Bottom of the lowest band, from local energies, in a body-centred cubic lattice with space group Ia3̄d

A particle in the infinite continuum has H = −∇² + V, where

V = −1.5 C₁
C₁ = sin 3x sin 2y cos z − cos 3x sin y sin 2z + cyclic

Lengths are in units of a/2π and energies of (2πħ/a)²/2m, for a cube of side a. Reciprocal vectors G = (h, j, l) have integer entries with h + j + l even, and |G|² = h² + j² + l². Bound the least energy E₀, which is measured from V's mean. “+ cyclic” adds the two images, under x → y → z → x, of all the terms before it in its sum.

Bounds are rounded outwards (lower ones down, upper ones up). Percentages come from the printed numbers.

Term by term V ≥ −(1.5×6) = −9, and subdividing the cell proves V ≥ v = −4.51. To improve on E₀ ≥ −4.51, write H = (∇ + ∇S)†·(∇ + ∇S) + ε, with S real and periodic. Here ε = V + ∇²S − |∇S|² is the local energy of exp(−S). The first term is nonnegative and annihilates exp(−S), so min ε ≤ E₀ ≤ max ε (Barta).

Build S from C₁. Each symmetrized wave C below has −∇²C = tC, so its coefficient in ∇Cᵢ·∇Cⱼ is that in CᵢCⱼ times (tᵢ + tⱼ − t)/2.

wave | t | size at most
C₁ | 14 | 6
C₂ = sin 2x cos y sin z + cyclic | 6 | 3
C₃ = cos(2x + 2y) + cos(2x − 2y) + cyclic | 8 | 6
C₄ = cos 4x + cos 4y + cos 4z | 16 | 3
C₅ = cos 4x cos 2y − cos 4x cos 2z + cyclic | 20 | 6
C₆ = cos 4x cos 2y cos 2z + cyclic | 24 | 3
C₇ = sin 4x cos 3y sin z + sin 4x cos y sin 3z + cyclic | 26 | 6
C₈ = sin 5x sin 2y cos z + cos 5x sin y sin 2z + cyclic | 30 | 6
C₉ = cos(4x + 4y) + cos(4x − 4y) + cyclic | 32 | 6
C₁₀ = sin 6x cos y sin z + cyclic | 38 | 3
C₁₁ = cos 5x sin 3y sin 2z − sin 5x sin 2y cos 3z + cyclic | 38 | 6
C₁₂ = cos 6x cos 2y + cos 6x cos 2z + cyclic | 40 | 6
C₁₃ = sin 5x sin 4y cos z − cos 5x sin y sin 4z + cyclic | 42 | 6
C₁₄ = sin 6x cos 3y sin z − sin 6x cos y sin 3z + cyclic | 46 | 6
C₁₅ = cos 4x cos 4y cos 4z | 48 | 1
C₁₆ = sin 5x sin 4y cos 3z + cos 5x sin 3y sin 4z + cyclic | 50 | 6
C₁₇ = cos 6x cos 4y − cos 6x cos 4z + cyclic | 52 | 6
C₁₈ = sin 6x cos 3y sin 3z + cyclic | 54 | 3
C₁₉ = cos 5x sin 5y sin 2z + cyclic | 54 | 3
C₂₀ = cos 6x cos 4y cos 2z + cos 6x cos 2y cos 4z + cyclic | 56 | 6

C₁² = 3/4 + (3/4) C₂ − (1/8) C₃ + (1/4) C₁ − (1/4) C₄ − (3/8) C₅ + (1/4) C₆ + (1/4) C₇ − (1/2) C₈ + (1/8) C₉ − (1/4) C₁₀ − (1/4) C₁₁ − (1/8) C₁₂ + (1/4) C₁₃ + (1/4) C₁₄ − (3/4) C₁₅ − (1/4) C₁₆ + (1/8) C₁₇ + (1/4) C₁₈ + (1/4) C₁₉ + (1/8) C₂₀, so |∇C₁|² = 21/2 + (33/4) C₂ − (5/4) C₃ + (7/4) C₁ − (3/2) C₄ − (3/2) C₅ + (1/2) C₆ + (1/4) C₇ + (1/2) C₈ − (1/4) C₉ + (5/4) C₁₀ + (5/4) C₁₁ + (3/4) C₁₂ − (7/4) C₁₃ − (9/4) C₁₄ + (15/2) C₁₅ + (11/4) C₁₆ − (3/2) C₁₇ − (13/4) C₁₈ − (13/4) C₁₉ − (7/4) C₂₀

For S = s₁C₁, ε has mean −10.5 s₁², and its terms include C₁ times −1.5 − 14 s₁ − 1.75 s₁².

The coefficient −3/28 would make ∇²S cancel V. Tuned for a term-by-term estimate, S = −0.11 C₁ gives
ε = −0.12705 + 0.018825 C₁ − 0.099825 C₂ + 0.015125 C₃ + 0.01815 C₄ + 0.01815 C₅ − 0.00605 C₆ − 0.003025 C₇ − 0.00605 C₈ + 0.003025 C₉ − 0.015125 C₁₀ − 0.015125 C₁₁ − 0.009075 C₁₂ + 0.021175 C₁₃ + 0.027225 C₁₄ − 0.09075 C₁₅ − 0.033275 C₁₆ + 0.01815 C₁₇ + 0.039325 C₁₈ + 0.039325 C₁₉ + 0.021175 C₂₀.
The waves add up to at most 2.0006 in size, so E₀ ≥ −2.128.

Tuned for the true minimum, S = −0.1 C₁ gives
ε = −0.105 − 0.1175 C₁ − 0.0825 C₂ + 0.0125 C₃ + 0.015 C₄ + 0.015 C₅ − 0.005 C₆ − 0.0025 C₇ − 0.005 C₈ + 0.0025 C₉ − 0.0125 C₁₀ − 0.0125 C₁₁ − 0.0075 C₁₂ + 0.0175 C₁₃ + 0.0225 C₁₄ − 0.075 C₁₅ − 0.0275 C₁₆ + 0.015 C₁₇ + 0.0325 C₁₈ + 0.0325 C₁₉ + 0.0175 C₂₀.
Subdivision proves −0.586 ≤ ε ≤ 0.21 everywhere.

Since min ε is concave in S, it can be maximized numerically, and then proved by subdivision. The listed waves join S in order of their terms' sizes in the last ε above. The shortfall is measured from the upper end of −0.12492 ≤ E₀ ≤ −0.12491, which Ritz's method and a Schur complement give in 589 fully symmetric functions (the ground state is positive, so it has that symmetry).

waves in S | rounded coefficient of C₁ | E₀ ≥ | relative shortfall | time
C₁ | −0.10 | −0.579 | 364% | 1.3 s
+ C₂, C₁₆ | −0.11 | −0.342 | 174% | 0.9 s
+ C₁₃, C₁₄, C₂₀ | −0.11 | −0.313 | 151% | 1.0 s
+ C₃, C₅, C₁₇, C₁₈, C₁₉ | −0.11 | −0.242 | 94% | 1.1 s
+ C₄, C₆, C₇, C₈, C₉, C₁₀, C₁₁, C₁₂, C₁₅ | −0.11 | −0.1342 | 7.4% | 1.8 s

Add one wave to C₁ and optimize again, for six of the 19 others, leaving out one that converges poorly. C₂ with a rounded coefficient of −0.037 gives E₀ ≥ −0.359 (removing 48% of the shortfall), C₁₃ with 0.0019 gives −0.465 (25%), C₁₄ with 0.0025 gives −0.389 (42%), C₁₆ with −0.0014 gives −0.483 (21%) and C₂₀ with 0.0013 gives −0.525 (12%).

Second-order perturbation theory gives −1.5²×(3/4)/14 ≈ −0.1205, which is provably too high, by about 3.5% of |E₀|.